Bounds from closed walks for the Hubbard model on a chain with four-rings, hexagons and four sites per cell at n = 1

Spin-½ electrons move on an infinite one-dimensional lattice with sites A, B, C and D in each cell. Each cell's bonds, with the far end's cell offset in brackets, are of two types:
  α: A–C, A–D, B–C, B–D, with t = 1
  β: C–D(1), D–C(1), with t = 2
Coordination numbers are 2 for A and B, and 4 for C and D.

  H = −Σ_bonds t T_ij + Σ_sites U d_i,

with T_ij = Σ_σ (c†_iσ c_jσ + h.c.), n_i = n_i↑ + n_i↓ and d_i = n_i↑ n_i↓. Here U = 3. There is n = 1 electron per site, and e is the ground-state energy per site. What do closed walks prove about e and ⟨d⟩?

Bounds are rounded outwards (lower ones down, upper ones up). Gaps come from the printed bounds, as does the percentage after “at least”, which is rounded down.

The Langer–Mattis bound. The lattice is bipartite, so averaging over particle–hole conjugation makes every ⟨n_iσ⟩ = ½. Then b_iσ = (2n_i,−σ − 1)c_iσ has {b, b†} = 1 and ⟨{c, b†}⟩ = 0, so c and b obey Pauli's principle as two orbitals would. Since d = (c†b + b†c)/4 + n_σ/2, H is quadratic in them apart from U/4 per site, and a level ε of the hopping matrix gives the block [[ε, 0.375], [0.375, 0]] for each spin. Filling the negative levels gives
  e ≥ 0.75 − avg √(ε² + 0.5625),
where avg is the mean over that matrix's spectrum. The Fermi sea in a staggered magnetic field ±Δ has ⟨d_i⟩ = ¼ − m_i², m_i being its staggered shift of ⟨n_i↑⟩. With |U|m² ≥ 2Δm − Δ²/|U|,
  e ≤ 0.75 + Δ²/3 − avg √(ε² + Δ²).

At wave number k the levels solve ε⁴ − (12 + 8 cos 2k)ε² + (16 cos k)ε = 0. Let w count the walks of j steps to each site, weighted by the product of their t. Then Σw², averaged over the start, is M_2j = avg ε^2j.
  From A (and likewise B), by j:
    1: 1 on C, D. Σw² = 2.
    2: 2 on C(−1), D(−1), A, B, C(1), D(1). Σw² = 24.
    3: 12 on C, D; 4 on C(−2), D(−2), A(−1), B(−1), A(1), B(1), C(2), D(2). Σw² = 416.
    4: 40 on C(−1), D(−1), C(1), D(1); 24 on A, B; 8 on C(−3), D(−3), A(−2), B(−2), A(2), B(2), C(3), D(3). Σw² = 8064.
    5: 208 on C, D; 112 on C(−2), D(−2), C(2), D(2); 80 on A(−1), B(−1), A(1), B(1); 16 on C(−4), D(−4), A(−3), B(−3), A(3), B(3), C(4), D(4). Σw² = 164352.
    6: 800 on C(−1), D(−1), C(1), D(1); 416 on A, B; 288 on C(−3), D(−3), C(3), D(3); 224 on A(−2), B(−2), A(2), B(2); 32 on C(−5), D(−5), A(−4), B(−4), A(4), B(4), C(5), D(5). Σw² = 3446784.
  From C (and likewise D), by j:
    1: 2 on D(−1), D(1); 1 on A, B. Σw² = 10.
    2: 10 on C; 4 on C(−2), C(2); 2 on A(−1), B(−1), D, A(1), B(1). Σw² = 152.
    3: 32 on D(−1), D(1); 12 on A, B; 8 on D(−3), C(−1), C(1), D(3); 4 on A(−2), B(−2), A(2), B(2). Σw² = 2656.
    4: 152 on C; 88 on C(−2), C(2); 56 on D; 40 on A(−1), B(−1), A(1), B(1); 24 on D(−2), D(2); 16 on C(−4), C(4); 8 on A(−3), B(−3), A(3), B(3). Σw² = 50048.
    5: 560 on D(−1), D(1); 240 on C(−1), C(1); 224 on D(−3), D(3); 208 on A, B; 112 on A(−2), B(−2), A(2), B(2); 64 on C(−3), C(3); 32 on D(−5), D(5); 16 on A(−4), B(−4), A(4), B(4). Σw² = 990720.
    6: 2656 on C; 1792 on C(−2), C(2); 1376 on D; 832 on D(−2), D(2); 800 on 4 sites; 544 on C(−4), C(4); 288 on 4 sites; 160 on D(−4), D(4); 64 on C(−6), C(6); 32 on 4 sites. Σw² = 20301824.
So M_2 = (2 × 2 + 2 × 10)/4 = 6, M_4 = (2 × 24 + 2 × 152)/4 = 88, M_6 = (2 × 416 + 2 × 2656)/4 = 1536, M_8 = (2 × 8064 + 2 × 50048)/4 = 29056, M_10 = 577536 and M_12 = 11874304.

In x = ε², the square root has negative even derivatives and positive odd ones. So Gauss's quadrature overestimates its mean, and Radau's, with an extra node at x = 0, underestimates it.
  One Gauss node, at M_2: e ≥ 0.75 − √(6 + 0.5625) ≥ −1.8118.
  One Radau node, at M_4/M_2 = 44/3 with weight M_2²/M_4 = 9/22, and Δ = 1: 0.75 + 1/3 − (13/22) × 1 − (9/22)√(44/3 + 1) gives e ≤ −1.1268.
More nodes are zeros of the orthogonal polynomials P_(j+1) = εP_j − a_j P_(j−1), with a_j = 6, 26/3, 184/39, 2160/299, 689/115, 1541/265. Each sum is of weight × square root, and its bound is certified from unrounded values.
  Gauss, to M_6: 13x² − 252x + 368 = 0 at 1.59088 and 17.79374; 0.72788 × 1.46744 + 0.27212 × 4.28442 ≈ 2.23400, so e ≥ −1.4840.
  Radau, to M_8, Δ = 0.93: 23x² − 612x + 3088 = 0 at 6.76640 and 19.84230; 0.46632 × 0.93000 + 0.35098 × 2.76248 + 0.18270 × 4.55052 ≈ 2.23463, so e ≤ −1.1963.
  Gauss, to M_10: 5x³ − 163x² + 1252x − 848 = 0 at 0.74860, 10.72263 and 21.12877; 0.60730 × 1.14503 + 0.26445 × 3.35933 + 0.12825 × 4.65739 ≈ 2.18106, so e ≥ −1.4311.
  Radau, to M_12, Δ = 0.87: 53x³ − 2036x² + 21472x − 50368 = 0 at 3.27732, 13.24552 and 21.89225; 0.38310 × 0.87000 + 0.30211 × 2.00854 + 0.21761 × 3.74198 + 0.09718 × 4.75911 ≈ 2.21688, so e ≤ −1.2145.
Walks of 16 steps give −1.4166 ≤ e ≤ −1.2195, and of 24 steps give −1.4096 ≤ e ≤ −1.2215, and of 32 steps give −1.4083 ≤ e ≤ −1.2218, in <0.1 s. By Radau's rule the lower formula is at most −1.4079.

Anderson's bound instead spreads one cell of H − μN over equivalent terms of an operator h on the sites C0 A1 B1 C1 D1 C2, numbered from 1, and takes its lowest level over all particle numbers. Sites are named by position, so B1 is site B of cell 1. The best weights, at μ = 1.5, round to
  h = −0.46(T_24 + T_34)/2 − 3.54(T_25 + T_35)/2 − 4(T_15 + T_56)/2 + 6(d_2 + d_3)/2 − 0.39 d_4 + 6.39 d_5 − 3(n_2 + n_3)/2 + 0.19 n_4 − 3.19 n_5.
With 0, 1, 2, … electrons the lowest levels are about 0.00, −5.95, −10.08, −11.26, −11.929, −11.933, −11.938, −11.938, −11.938, −11.27, −10.09, −5.96, 0.00. The proved minimum gives e ≥ [−11.9382 + 1.5 × 4]/4 ≥ −1.4846. A separate certificate, not shown, has less rounded coefficients, and its own minimum over all particle numbers gives −1.4833.
Below, U varies, and the best bounds' gap is relative to |upper bound|.
U | Langer–Mattis | cluster | upper bound | gap
0.75 | −1.7325 | −1.8514 | −1.6777 | 3.3%
1.5 | −1.6073 | −1.7168 | −1.5134 | 6.2%
3 | −1.4083 | −1.4833 | −1.2218 | 15%
6 | −1.1204 | −1.1281 | −0.8274 | 35%
12 | −0.7744 | −0.7023 | −0.4725 | 49%
The cluster is better at U = 12. At large U the two formulas tend to −12/|U| and −6/|U|.

At U = 3, a matrix-product state of bond dimension 100 improves the upper bound to −1.3004, so at least 42% of the gap between the two 32-step bounds lies on the upper side. Thus −1.4083 ≤ e ≤ −1.3004. The lower bound comes from walks of 32 steps, by a separate certificate that is not shown. Since e is concave in U with slope ⟨d⟩, the chord to U = 12 gives ⟨d⟩ ≥ (−0.7023 + 1.3004)/9 ≥ 0.066, and that to U = 0.75 gives ⟨d⟩ ≤ (−1.3004 + 1.7325)/2.25 ≤ 0.193. Uncertified, the lower formula's slope is 0.117, and the best trial state has 0.147.